Six s and d bosons between the U(5), O(6) and SU(3) limits: the lowest L = 2 level

In the interacting boson model of a nucleus, six bosons occupy one s and five d states. With n_d the number of d bosons, d̃_m = (−1)^m d_(−m) and T_k = [d† × d̃] coupled to rank k,
H = 4 n_d − Q·Q − 2 T₃·T₃, Q = d†s + s†d̃ − 0.4 (√7/2) T₂,
in units of the quadrupole strength. Bound E, the lowest energy with angular momentum L = 2.

After allowing for any numerical error, bounds are rounded outwards (lower ones down, upper ones up), and gaps come from the printed numbers. In the pair matrices, diagonal elements are rounded down, and the others away from zero.

Q = 0.6 Q′ + 0.4 Q″ mixes generators of O(6) and SU(3), so Q·Q = 0.6 Q′·Q′ + 0.4 Q″·Q″ − 0.42 T₂·T₂. In the labels σ of O(6) and τ of O(5), Q′·Q′ = σ(σ + 4) − τ(τ + 3), while Q″·Q″ = C/2 − 3L(L + 1)/8 with the SU(3) Casimir C = λ² + μ² + λμ + 3λ + 3μ, and T₂·T₂ = [4n_d(n_d + 5) − 4τ(τ + 3) + L(L + 1)]/14. Also T₃·T₃ = τ(τ + 3)/2 − L(L + 1)/10. So at L = 2, H = f − 0.6 σ(σ + 4) − 0.2 C, with f = 4.6 n_d + 0.12 n_d² − 0.52 τ(τ + 3) + 2.28, and E is at least the sum of the parts' minima. This L allows τ = 1, 2, 4, 5 with n_d = τ, τ + 2, …, and f is least at n_d = 1, τ = 1. With σ ≤ 6 and C ≤ 12·15 (at λ = 12, μ = 0), E ≥ 4.92 − 36 − 36 ≥ −67.08. The first two parts both conserve τ, and together are tridiagonal in n_d, since σ(σ + 4) = 6·10 − P†P with P = d̃·d̃ − s². At τ = 5 the only element is (−28.52). Next, τ = 4 has no level below −27.47, τ = 2 none below −26.17 and τ = 1 none below −25.86. So E ≥ −28.52 − 36 ≥ −64.52.

H is also a sum over 15 pairs, once one-body terms are shared among 5 partners. On the pair states (s², d²) of spin 0, (sd, d²) of spin 2 and d² of spin 4, the pair Hamiltonian, rounded so that its lowest eigenvalues can only fall, is [−2, −4.4722; −4.4722, 5.008], [−3.016, 1.4967; 1.4967, −3.112] and −0.592, with lowest eigenvalues ≥ −4.1775, −4.5615 and −0.592. So E ≥ 15·(−4.5615) ≥ −68.43. Fixing ⟨L·L⟩ = 6 gives −62.89. That optimum is no state, since its unrounded moments give Var(n_d) ≈ −2.4.

Squares of one-body operators can't be negative, so they can be subtracted from H first, as can any multiple of L·L − 6, which vanishes in this sector. The best choice, rounded, is O₁†·O₁ + 0.281 (L·L − 6), with O₁ = −0.13 d†s − 0.34 s†d̃ − 0.58 (√7/2) T₂. The pair matrices become [−1.9214, −4.6699; −4.6699, 6.3588], [−3.5311, 0.9867; 0.9867, −2.0175] and −4.0202, with lowest eigenvalues ≥ −4.0222, −4.0179 and −4.0202. So E ≥ 15·(−4.0222) ≥ −60.34. Unrounded, the bound is −60.29. Reoptimized, it falls to −61.67 without the squares of rank 2, while any other one kind can be left out to these digits.

The lowest L = 2 states of the three symmetry limits, and diagonalization (41 states), give upper bounds. The relaxations' moments are uncertified.
source | bound on E | ⟨n_d⟩ | ⟨n_d²⟩ | ⟨Q·Q⟩ | ⟨T₃·T₃⟩
U(5) vibrator | ≤ −35.07 | 1.00 | 1.00 | 36.28 | 1.40
O(6) γ-soft rotor | ≤ −50.45 | 2.43 | 7.43 | 57.37 | 1.40
SU(3) rotor | ≤ −52.80 | 3.73 | 15.38 | 59.87 | 3.93
diagonalization | ≤ −58.18 | 2.78 | 9.33 | 61.35 | 3.98
with squares (40 ms) | ≥ −60.29 | 3.17 | 10.17 | 59.83 | 6.57
pairs and L·L (20 ms) | ≥ −62.89 | 3.88 | 12.65 | 55.31 | 11.54
So −60.29 ≤ E ≤ −58.18, with the lower bound from the unrounded squares, which aren't printed. Relative to the quadrupole energy 61.35, the gaps are 15% for the separate Casimirs, 10% for the tridiagonal bound, 7.7% for pairs with ⟨L·L⟩ fixed and 3.4% with squares.

Two lower bounds and the upper bound, for even L up to 8:
L | tridiagonal | with squares | E ≤
0 | −68.16 | −61.96 | −59.81
2 | −64.52 | −60.29 | −58.18
4 | −60.56 | −56.28 | −54.28
6 | −52.20 | −49.46 | −47.81
8 | −40.80 | −39.04 | −38.32
E(2) − E(0) lies between −0.48 and 3.78, so these bounds don't order the two.